Delsarte–Yudin and Cohn–Woo three-point bounds for 15 particles on the sphere S⁷ with the logarithmic repulsion −ln r

N = 15 classical particles lie on the unit sphere in ℝ⁸, and r is the chord between two. The energy E sums −ln r over all 105 pairs, and E₀ is its minimum.

Bounds are rounded outwards (lower ones down, upper ones up). The percentages that pairs and triples leave or close come from the printed bounds.

With t = x·y = 1 − r²/2, a pair has f(t) = −½ ln(2 − 2t). The zonal polynomials of S⁷ are P₁ = t, P₂ = (8t² − 1)/7, P₃ = (10t³ − 3t)/7, P₄ = (40t⁴ − 20t² + 1)/21, … By the addition theorem, each structure factor S_k = 1 + (2/15) Σ_pairs P_k(t) is a sum of squares. For h = Σ c_k P_k,
E = 112.5 c₀ − 7.5 h(1) + Σ_pairs (f − h) + 7.5 Σ_(k≥1) c_k S_k,
so E₀ ≥ 112.5 c₀ − 7.5 h(1) if h ≤ f and c₁, c₂, … ≥ 0.

Where should h touch f? The uniform moments are ⟨t^j⟩ = 0, 1/8, 0, … If S₁ to S_m vanished, a particle's 14 partners would have Σ t^j = 15⟨t^j⟩ − 1 = −1, 7/8, −1, … up to j = m. Rule m, the Gauss or Radau quadrature for these sums, puts w partners at each root t of a polynomial. As f's derivatives are nonnegative, its Hermite interpolant there is an h ≤ f. Each has c_k ≥ 0, and proves E₀ ≥ 7.5 Σ w f. The last column is the rule's own 1 + Σ w P_(m+1)(t), which no real configuration can make negative. All entries are calculated from the unrounded t and w.
m | polynomial | t (w) | f(t) | lower bound | S_(m+1)
1 | 14t + 1 | −1/14 (14) | −0.3811 | −40.013 | −0.92
2 | (t + 1)(104t + 1) | −1 (0.87), −0.010 (13.13) | −0.6931, −0.3514 | −39.1326 | 0.18
At m = 3, 48t² + 56t + 1 has a root outside (−1, 1). Rule 2 has S₄ = 2.5, S₅ = 0.096, S₆ = 1.6, S₇ = 0.15, S₈ = 2.0, and nothing negative up to k = 14, so by duality those degrees add nothing.

For an explicit h of degree 2, round the nodes to −1, 0, 0 (doubled where h is tangent). Calculated unrounded and shown to 6 decimals, f's divided differences are
order 0: −0.693147, −0.346574, −0.346574
order 1: 0.346574, 0.5
order 2: 0.153426
h = −0.693147 + 0.346574(t + 1) + 0.153426(t + 1)t
= −0.346574 + 0.5t + 0.153426t²
= −0.327395 + 0.5 P₁ + 0.134248 P₂.
Here f − h = (t + 1)t² f⁽³⁾(ξ)/6 ≥ 0, h(1) = 0.306853 and E₀ ≥ −39.134.

Could real particles follow rule 2? Call its shells A, B. The polynomials ℓ_a = Σ ℓ_ak P_k that are 1 on shell a and 0 on the others are −0.0097 − 1.0097 P₁, 1.0097 + 1.0097 P₁. Sums of their products would be uniform averages, so a pair in shell c, at t, would carry 15 Σ ℓ_ak ℓ_bk P_k(t)/n_k − ℓ_a(1)δ_bc − ℓ_b(1)δ_ac triangles with the other sides a and b, where n_k = 1, 8 counts harmonics. The table uses the unrounded t and ℓ.
ab on c | Gram determinant | count
AA on A | −4 | 0.129
AB on A | −1.019 | −0.255
BB on A | −0.0004 | 13.381
AA on B | −1.019 | −0.017
AB on B | −0.0004 | 0.891
BB on B | 1 | 11.235
The count is negative for AB on A and AA on B. The count is positive, although a negative determinant forbids the triangle, for AA on A, BB on A and AB on B.

For three distinct particles x, y, z let u = x·y, v = x·z, p = y·z − uv and q = (1 − u²)(1 − v²). The zonal polynomials of the azimuths about x become Q₀ = 1, Q₁ = p, Q₂ = (7p² − q)/6, Q₃ = (3p³ − pq)/2, Q₄ = (33p⁴ − 18p²q + q²)/16, Q₅ = (143p⁵ − 110p³q + 15pq²)/48, … Averaged over triples, M_k[i, j] = 13⟨u^i v^j Q_k⟩ + ⟨u^(i+j) (1 − u²)^k⟩ is positive semidefinite, by the same addition theorem, and the Gram determinant requires q ≥ p². A semidefinite program adds this up to total degree D, and interval arithmetic verifies its bound.
D | moments | nearest shells t (w) with w > 0.06, uncertified | lower bound | seconds
4 | 10 | −1 (0.9), −0.03 (7.6), 0.02 (5.5) | −39.1193 | 0.08
6 | 22 | −0.97 (0.9), −0.07 (1.3), 0 (11.7) | −39.1064 | 0.2
8 | 40 | −1 (0.8), −0.42 (0.5), −5×10⁻⁵ (12.7) | −39.0948 | 0.4
10 | 66 | −1 (0.8), −0.41 (0.5), 0 (12.7) | no gain | 1.4
12 | 101 | −1 (0.8), −0.41 (0.5), 0 (12.7) | no gain | 1.6

The best of 1000 numerical descents has, numerically, 2 kinds of site (12 + 3). Its pairs lie at t = −1 (×6), −1/2 (×3), 0 (×96), where f = −0.6931, −0.5493, −0.3466. Its verified energy gives −39.0948 ≤ E₀ ≤ −39.0778. Random positions average −32.375, so the correlation energy (the amount that the upper bound saves) is 6.703. Pairs alone leave 0.82% of the correlation energy. Triples close 24.3% of that at D = 4, 47.8% at D = 6, 69.0% at D = 8, 69.0% at D = 10 and 69.0% at D = 12, leaving 0.25%.

At D = 6 the gain over pairs (uncertified) falls to 12% without M₁ and 20% without M₂. It stays above 95% without any one of q ≥ p², M₀ and M₃. At D = 10, S₁ to S₄ are 0, 0.012, 0.23, 2.4 in the relaxed optimum (where 0 means under 10⁻⁴) and 0, 0.029, 0.21, 2.4 in the trial. On the trial, the certificate's slack comes from M₂ (99%) and smaller terms (1%). No pair's slack can exceed the gap, so interval bounds on it show that a ground state has every r ≥ 0.63.